Choosing N-representability conditions beyond P, Q and G: 9 electrons in 6 orbitals of the radical anion of ketene with its C2–O bond stretched to 1.90 Å

C₂H₂O⁻, the radical anion of ketene (SMILES C=C=O, with its heavy atoms numbered from the left), with its C2–O bond stretched from 1.27 to 1.90 Å. It lies in the xy plane. We keep 9 electrons in 6 atom-centred combinations of ROHF/cc-pVDZ orbitals of the doublet, and freeze the other 14. They are 1 = s(O), 2 = sp(C2→O), 3 = p(O→C2), 4 = pz(O), 5 = p(O), 6 = p(C2).

H = Σ h_pq E_pq + ½ Σ (pq|rs)(E_pq E_rs − δ_qr E_ps), where E_pq = a_p†a_q + b_p†b_q, and a and b annihilate up and down electrons. Our bounds are for this finite model, defined by these rounded integrals, with h_pq = h_qp, (pq|rs) = (qp|rs) = (rs|pq) and all others zero. Repulsion integrals under 3 were replaced by their mean field. All energies are in millihartree.
h11 = −5380, h22 = −3235, h33 = −4857, h44 = −4661, h55 = −4683, h66 = −2420, h12 = −117, h13 = −255, h15 = −7, h16 = 69, h23 = −48, h25 = −8, h26 = 64, h35 = −5, h36 = 33, h56 = −29
(11|11) = 799, (11|22) = 323, (11|33) = 756, (11|44) = 739, (11|55) = 745, (11|66) = 236, (22|22) = 712, (22|33) = 373, (22|44) = 330, (22|55) = 328, (22|66) = 521, (33|33) = 815, (33|44) = 700, (33|55) = 705, (33|66) = 265, (44|44) = 747, (44|55) = 679, (44|66) = 242, (55|55) = 759, (55|66) = 242, (66|66) = 568
(12|12) = 3, (13|13) = 143, (14|14) = 148, (15|15) = 149, (23|23) = 9, (24|24) = 4, (26|26) = 64, (34|34) = 42, (35|35) = 42, (45|45) = 37
(11|12) = 11, (11|13) = −21, (11|15) = −4, (11|16) = −7, (11|23) = −31, (11|25) = 3, (11|26) = −21, (11|36) = 3, (22|12) = −20, (22|13) = 62, (22|16) = 4, (22|23) = 6, (22|26) = −23, (33|12) = 7, (33|13) = 52, (33|16) = −6, (33|23) = −26, (33|25) = 3, (33|26) = −27, (44|12) = 7, (44|13) = 20, (44|16) = −6, (44|23) = −24, (44|26) = −21, (55|12) = 7, (55|13) = 20, (55|16) = −6, (55|23) = −24, (55|25) = 3, (55|26) = −21, (66|12) = −17, (66|13) = 36, (66|16) = 6, (66|26) = 24, (66|36) = 10, (66|56) = −7
(12|13) = −12, (13|23) = 11, (13|26) = −6, (13|36) = −4, (13|56) = 3, (14|24) = 4, (14|34) = 18, (15|25) = 3, (15|26) = 9, (15|35) = 18, (15|36) = 4, (23|36) = −3, (25|26) = 4, (26|35) = 6, (26|36) = 4, (26|56) = −4

How cheaply can we bound the energy E of the lowest doublet to within 0.3? The variational 2-RDM (two-electron reduced density matrix) lower bound, or bootstrap, is a semidefinite program. Its unknowns are the one- and two-body moments (expectation values), and it minimizes ⟨H⟩ under conditions that the true state meets. The moments that it finds, the minimizer, need not be those of any state. They can be taken real, and averaged over spin rotations and the changes of orbitals' signs that leave H unchanged. For an open shell, averaging over rotations makes the program smaller but the bound weaker. We start with the sum rules ⟨N⟩ = 9, ⟨E_pq N⟩ = 9⟨E_pq⟩ and ⟨S²⟩ = ¾, and with ⟨O†O⟩ ≥ 0 for every O that removes two electrons (the P condition), adds two (Q) or moves one (G). At each step we try further conditions, going on to larger ones, up to a limit, if none gains much. We shortlist them by their results, and from that list keep the cheapest that meets the target, or else the cheapest that gains at least three quarters as much as the best.

For orbital 1, say, n1 = E11, m1 = 2 − n1, q1 = n1 − 1, S1 is its spin, and z1 and s1 project on zero and single occupation. A configuration lists the number of electrons in each orbital. The upper bound comes from a trial state, here the lowest doublet eigenvector, at −21415.145. Its main configurations, with their weights rounded down, are 211221 35.4%, 220221 20.1%, 221211 10.0%, 221220 7.6%, 211212 7.6%, 212211 7.4%. Numbers are computed in floating point unless they are called proved. Proved bounds are rounded outwards. Unproved energies and gains can be off by 1 in their last digit, as we round them so that they add up. Working uses the printed numbers, an expectation value given without working uses the unrounded moments, and a 0 may be a small number rounded.

Step 1. P, Q and G give −21422.111, which leaves a gap of 6.966. We show a few of the moments, rounded, in units of 10⁻⁴. We mostly pick ones that differ a lot from the trial state's, or that a test below depends on.
moment | meaning | trial state | minimizer
m5 | holes in p(O) | 3188 | 3722
q3 | excess electrons in p(O→C2) | −399 | −73
q6 | excess electrons in p(C2) | 241 | 424
S3·S5 | spin correlation of p(O→C2) and p(O) | 331 | 419
S3·S6 | spin correlation of p(O→C2) and p(C2) | −300 | −525
E21 | an electron from s(O) to sp(C2→O) | 491 | 500
E63 | an electron from p(O→C2) to p(C2) | −2884 | −2983
Against the trial state, the minimizer changes the terms of H that move no electrons by −18.36. Among the others, it saves most on moving an electron from p(O→C2) to p(C2) (−1.15), then an electron from s(O) to sp(C2→O) (−0.52).

Erdahl's T1 condition is ⟨O†O + OO†⟩ ≥ 0 for any sum O of products of three annihilators. The three-body terms cancel. T2 is like T1, but for products of a creator followed by two annihilators. T2′ extends T2 by letting each of its two squares add its own single annihilators, on any of the same orbitals, to O. Braces limit O to some orbitals. Three sets in braces give the orbitals for each of O's three factors. Doublet or quartet limits O to that spin.
A condition's cost is its number of Lagrange multipliers: one for an equation or inequality, and r(r + 1)/2 for each spin block with r rows, which makes 2034 for P, Q and G. Its least eigenvalue is that of its matrix at the current minimizer, in the moments' units, with a row for each distinct product of operators. Its gain is the rise in the bound when we add it and solve again.
To search for good orbitals for a type of condition, we estimate the gains of many choices, solve with up to three of the most promising, and list the best. Other candidates may just take the orbitals of a numbered test. In all we solve with 15 conditions, and list 8.
condition | cost | least eigenvalue | gain
doublet T1 on {2,6}{2,3,6}{3,5,6} | 136 | −80 | 0.516
T1 on {2,6}{2,3,6}{3,5,6} | 146 | −80 | 0.516
quartet T1 | 210 | −16 | 0.068
T2 on {3,5,6}†{2,3,6}{2,3,6} | 423 | −51 | 0.242
quartet T2 on {1,2,3,5,6}†{2,5,6}{3,5,6} | 465 | −89 | 0.769
T2′ on {2,3,6} | 606 | −22 | 0.541
T1 on {1,2,3,5,6} | 875 | −126 | 1.488
T2′ on {3,5,6}†{2,6}{2,3,5,6} | 1110 | −121 | 1.863
We keep T1 on {1,2,3,5,6}, and the gap falls to 5.478.

Step 2.
moment | meaning | trial state | minimizer
q3 | excess electrons in p(O→C2) | −399 | −243
q6 | excess electrons in p(C2) | 241 | 446
S2·S4 | spin correlation of sp(C2→O) and pz(O) | 0 | 14
S4·S6 | spin correlation of pz(O) and p(C2) | 0 | 18
E34² | a pair from pz(O) to p(O→C2) | −282 | −406

To find the numbered tests, we scan thousands of simple inequalities at the minimizer, and pick a few that it breaks, favouring short ones with a large estimated gain. For contrast, we sometimes add one that it meets.

(1) Let T = S1 + S4, the spin of s(O) and pz(O), and R = S − T. They must couple to spin ½, so T·S = ½(S² + T² − R²) is 0 if T² = 0, and otherwise has these ranges: T² = ¾, −¼ to ¾; T² = 2, −½ to 1. So T² − T·S ≥ 0.
⟨T·R⟩ = ⟨S1·S2 + S1·S3 + S1·S5 + S1·S6 + S2·S4 + S3·S4 + S4·S5 + S4·S6⟩ = −6 + (−19) + 3 + (−20) + 14 + 3 + 0 + 18 = −7
With T·S = T² + T·R, ⟨T² − T·S⟩ = ⟨−T·R⟩ = 7, so it holds. The trial state gives 46.

(2) While pz(O) holds one electron, the other orbitals have spin 0 or 1, to make ½ in all. Then S4·S = ½(S² + S4² − (S − S4)²) is ¾ or −¼. So S4·S ≤ ¾ s4.
⟨S4·S⟩ = ⟨¾ s4 + S1·S4 + S2·S4 + S3·S4 + S4·S5 + S4·S6⟩ = ¾(52) + 1 + 14 + 3 + 0 + 18 = 75
⟨¾ s4 − S4·S⟩ = ¾(52) − 75 = −36, which is impossible. The trial state gives 0.

We can ask that a few orbitals have a positive reduced density matrix, with only the electron numbers and spins that the other orbitals can complete. Its higher moments are new unknowns, shared with any other condition on those orbitals. The Brillouin conditions are ⟨[H, E_pq]⟩ = 0, which holds in any eigenstate. A density matrix has a row for each allowed state. Higher moments are chosen to make the least eigenvalue as large as possible, even where kept conditions share them.
We solve with 16 conditions, and list 10.
condition | cost | least eigenvalue | gain
(2) alone | 1 | – | 0.123
(1) alone | 1 | – | 0.000
(2) for every choice of orbitals | 6 | – | 0.123
Brillouin conditions | 15 | – | 0.000
quartet T1 | 210 | 0.87 | 0.000
density matrix of {1,2,3,6} | 297 | −7.9 | 4.320
quartet T2 on {2,3,5}†{1,3,5,6}{2,3,5,6} | 465 | −42 | 0.562
T1 on {1,2,3,4,5} | 875 | 62 | 0.000
T2′ on {3,5,6}†{2,6}{2,3,5,6} | 1110 | −52 | 0.829
T2 on {2,3,5}†{2,3,6}{2,3,5,6} | 1206 | −47 | 0.438
We keep the density matrix of {1,2,3,6}, and the gap falls to 1.158.

Step 3.
moment | meaning | trial state | minimizer
q3 | excess electrons in p(O→C2) | −399 | −327
q6 | excess electrons in p(C2) | 241 | 300
z4 | pz(O) empty | 9 | 21
S4·S6 | spin correlation of pz(O) and p(C2) | 0 | 9
E65 | an electron from p(O) to p(C2) | 4038 | 4138

(3) The spin of p(C2) can couple to pz(O) only while that holds one electron, and S4·S6 is −¾ in a singlet and ¼ in a triplet. So S4·S6 ≤ ¼ s4.
⟨¼ s4 − S4·S6⟩ = ¼(2) − 9 = −8.5, which is impossible. The trial state gives 0.

(4) An odd number of electrons in p(C2) leaves a net spin. With Y = q6 and T = 2 S4 − S6, Y + 2Tz is odd, so its square is at least 1, and averaging over rotations gives 3Y² + 4T² ≥ 3.
⟨Y²⟩ = ⟨1 − s6⟩ = 10000 − 7714 = 2286
⟨T²⟩ = ⟨3 s4 + ¾ s6 − 4 S4·S6⟩ = 3(2) + ¾(7714) − 4(9) = 5755.5
⟨3Y² + 4T² − 3⟩ = 3(2286) + 4(5755.5) − 30000 = −120, which is impossible. The trial state gives 0.

We solve with 9 conditions, and list 7.
condition | cost | least eigenvalue | gain
density matrix of {4,6} | 14 | −4.2 | 0.033
(3) for every choice of orbitals | 30 | – | 0.034
(4) for every choice of orbitals | 30 | – | 0.011
quartet T1 | 210 | 16 | 0.000
density matrix of {2,3,5,6} | 297 | −4.3 | 0.799
quartet T2 on {1,2,3,5}†{2,5,6}{3,5,6} | 300 | −5.7 | 0.076
T2′ on {3,5,6}†{2,6}{2,3,5,6} | 1110 | −8.1 | 0.034
The last addition has cut the gain of T2′ on {3,5,6}†{2,6}{2,3,5,6} from 0.829 to 0.034. We keep the density matrix of {2,3,5,6}, and the gap falls to 0.359.

Step 4.
moment | meaning | trial state | minimizer
m4 | holes in pz(O) | 19 | 38
q6 | excess electrons in p(C2) | 241 | 258
S3·S6 | spin correlation of p(O→C2) and p(C2) | −300 | −314
E21 | an electron from s(O) to sp(C2→O) | 491 | 497
E34² | a pair from pz(O) to p(O→C2) | −282 | −328
Against the trial state, the minimizer changes the terms of H that move no electrons by +0.11. Among the others, it saves most on moving a pair from pz(O) to p(O→C2) (−0.19), then an electron from s(O) to sp(C2→O) (−0.19), then an electron from p(O) to p(C2) (−0.16).

We solve with 5 conditions, and list 2.
condition | cost | least eigenvalue | gain
density matrix of {1,2,3,5} | 297 | −0.13 | 0.082
T1 on {1,2,3,4,5} | 875 | 58 | 0.000
We keep the density matrix of {1,2,3,5}, and the gap falls to 0.277.

These four additions cost 1766, and meet the target. Leaving out each addition in turn would lose 0.052, 0.810, 0.503 and 0.082. For comparison, P, Q and G would leave 5.325 with all of T1 at a cost of 2695, or 0.915 with all of T2′ at a cost of 30201.

For the member of the multiplet with Sz = S, which S₊ annihilates, instead of the average over rotations, P, Q and G alone would cost 5772 and leave an energy gap of 3.980.

For the conditions that we kept, the Lagrange multipliers write H as a constant plus terms with nonnegative expectation values (a sum-of-squares certificate, too long to print). Rounding them and the trial state, checking in exact arithmetic and rounding the result outwards proves −21415.422 ≤ E ≤ −21415.144.
Evaluating the certificate in the trial state shows where the remaining gap is, rounded so as to add up: 0.035 in Q, 0.027 in G, 0.071 in T1 on {1,2,3,5,6}, 0.032 in the density matrix of {1,2,3,6}, 0.095 in the density matrix of {2,3,5,6} and 0.017 in the density matrix of {1,2,3,5}. The other condition has under 0.001.